A donor in a parabolic wire and a parallel magnetic field

The confinement has ω_x = 1 and ω_y = 2, and B = 1 lies along z. In effective atomic units and without spin, H = ½(p + A)² + ½x² + 2y² − 1/r, with A = (−(2/3)y, (1/3)x, 0). Enclose E, the lowest level with even parity under (x, y) → (−x, −y) and even parity under z → −z, in the 3D continuum.

Bounds, including intermediate ones, are rounded outwards (lower ones down, upper ones up). Gaps and percentages come from the printed numbers.

Expanded, H = H₀ − 1/r with H₀ = ½p² + (5/9)x² + (20/9)y² + (1/3)x p_y − (2/3)y p_x. Its normal modes have Ω⁴ − 6Ω² + 4 = 0, or Ω = 0.8740 and 2.288, and motion along z is free. So its spectrum in the sector starts at E₀ ≈ 1.581.

By the diamagnetic inequality, 0.31(p + A)² − 1/r ≥ −0.5/0.62. The rest of H is at least 0.943, so E ≥ 0.136. Giving 0.31p² to the attraction puts its level n = 1 at −0.5/0.62. Then H₀ − 0.31p² has Ω⁴ − (23/9)Ω² + 0.3872 = 0, or Ω = 0.4022 and 1.547, so it's at least 0.974. Together, E ≥ 0.167. From above, the trial function e^(−λr) with nℓ, m = 1s, 0 has ⟨H⟩ = 0.5λ² − λ + (25/9)/λ², and λ = 1.9 gives E ≤ 0.675.

To prove E ≥ ε, show that H − ε has no negative eigenvalue. For a share t of the kinetic energy, write H − ε = [t(p² + λ²)/2 − 1/r] + W. The bracket is diagonal in the Sturmians, which are Coulomb functions with the common exponent λ and ⟨1/r⟩ = 1. Its entries are tλn − 1, with n = radial nodes + ℓ + 1, so only the first few are negative. If W ≥ 0, then W ≥ WP(PWP)⁻¹PW for any projector P (Aronszajn), and with P on a few Sturmians that leaves a finite matrix. For one function φ, with w = ⟨s, Wφ⟩ on each Sturmian s, the determinant changes sign, so that one negative eigenvalue is lifted, if ⟨φ, Wφ⟩ + Σw²/(tλn − 1) < 0. Sturmians left out of a table have w = 0.

Take t = 0.38, λ = 2.2 and ε = 0.325. Then H₀ − 0.19p² has Ω⁴ − (35/9)Ω² + 1.335 = 0, or Ω = 0.6169 and 1.873, so it's at least 1.2449. That is at least ε + tλ²/2 = 1.2446, so W ≥ 0. For the single Sturmian φ with nℓ, m = 1s, 0,
  Wφ = [1.364/r − 2.745 + (5/9)x² + (20/9)y² + (1/3)x p_y − (2/3)y p_x]φ.
The table has each operator's element between s and φ at λ = 1. By scaling, w is their sum with the weights −2.745/2.2 ≈ −1.2477, (5/9)/2.2³ ≈ 0.052175, (20/9)/2.2³ ≈ 0.20870, (1/3)/2.2 ≈ 0.15152 and (−2/3)/2.2 ≈ −0.30303, plus 1.364 for s = φ.
s (nℓ, m) | overlap | x² | y² | x p_y | y p_x | w | tλn − 1 | w²/(tλn − 1)
1s, 0 | 1 | 1 | 1 | 0 | 0 | 0.3772 | −0.164 | −0.8676
2s, 0 | −√2/2 | −3√2/2 | −3√2/2 | 0 | 0 | 0.3289 | 0.672 | 0.1610
3s, 0 | 0 | √3 | √3 | 0 | 0 | 0.4518 | 1.508 | 0.1354
3d, 2 | 0 | 3/2 | −3/2 | 1/2 | 1/2 | −0.3105 | 1.508 | 0.06393
3d, 0 | 0 | −√6/2 | −√6/2 | 0 | 0 | −0.3195 | 1.508 | 0.06769
3d, −2 | 0 | 3/2 | −3/2 | −1/2 | −1/2 | −0.1590 | 1.508 | 0.01676
4s, 0 | 0 | −1/2 | −1/2 | 0 | 0 | −0.1304 | 2.344 | 0.007254
4d, 2 | 0 | −√6/4 | √6/4 | 0 | 0 | 0.09585 | 2.344 | 0.003919
4d, 0 | 0 | 1/2 | 1/2 | 0 | 0 | 0.1304 | 2.344 | 0.007254
4d, −2 | 0 | −√6/4 | √6/4 | 0 | 0 | 0.09585 | 2.344 | 0.003919
The last column and ⟨φ, Wφ⟩ = 0.3772 add up to −0.023 < 0. That lifts the bracket's only negative entry, so E ≥ 0.325.

Now P takes all Sturmians with n ≤ N. The upper bound is Rayleigh–Ritz's in the same shells, with its own λ, and both are checked in interval arithmetic.
N | functions | λ | t | lower | upper | gap/binding | seconds, given λ
1 | 1 | 2.2 | 0.38 | 0.325 | 0.68 | 0.31 | 0.03
2 | 2 | 3 | 0.23 | 0.338 | 0.57 | 0.20 | 0.03
3 | 6 | 2.5 | 0.298 | 0.390 | 0.446 | 0.048 | 0.05
5 | 19 | 3 | 0.219 | 0.4105 | 0.4212 | 0.0092 | 0.05
7 | 44 | 3 | 0.218 | 0.4162 | 0.41791 | 0.0015 | 0.07
10 | 110 | 3 | 0.217 | 0.41730 | 0.417493 | 1.7e-4 | 0.2
14 | 280 | 4 | 0.13 | 0.4174124 | 0.4174250 | 1.1e-5 | 0.4
17 | 489 | 4 | 0.13 | 0.41742144 | 0.41742236 | 7.9e-7 | 1
With E₀ ≈ 1.5811388301, the binding energy obeys 1.16371647 ≤ E₀ − E ≤ 1.16371740, and relative gaps use its lower end. The earlier lower bounds fall short of the best upper one by 24% (diamagnetic inequality), 22% (shared kinetic energy) and 7.9% (one-function projection). For a host like ZnSe (mass 0.16, permittivity 9) the energy unit is 53.8 meV, so this level lies about 62.6 meV below E₀ at 74.3 T.

Keeping only the lowest angular momenta, at N = 14 and the same λ, with t searched afresh:
max ℓ | its weight in ψ at N = 17 (uncertified) | lower | upper
0 | 0.9549 | 0.346 | 0.54
2 | 0.0418 | 0.405 | 0.431
4 | 0.0029 | 0.4152 | 0.4194
6 | 3.0e-4 | 0.41698 | 0.41775
8 | 3.8e-5 | 0.41731 | 0.417484

The best Ritz function's moments (uncertified), with the first trial's in brackets, are ⟨1/r⟩ ≈ 1.58 (1.90), ⟨x²⟩ ≈ 0.304 (0.277), ⟨y²⟩ ≈ 0.196 (0.277), ⟨z²⟩ ≈ 0.508 (0.277) and ⟨L_z⟩ ≈ 0.00607 (0).

Varying B:
B | E₀ | binding at least | at most
0.35 | 1.510 | 1.1459 | 1.1460
0.7 | 1.540 | 1.1535 | 1.1536
1 | 1.581 | 1.1637 | 1.1638
1.4 | 1.655 | 1.1818 | 1.1819

The sector's lowest level of H + gy² is concave in g, and its slope is the mean ⟨y²⟩. So the chords between lower bounds at ±g and E ≤ 0.41742236 enclose that mean.
g | lower at g | lower at −g | mean ≥ | ≤
0.1 | 0.43679727 | 0.39767430 | 0.1937 | 0.1975
0.01 | 0.41937536 | 0.41546382 | 0.19530 | 0.19586
0.002 | 0.41781252 | 0.41703022 | 0.19508 | 0.19607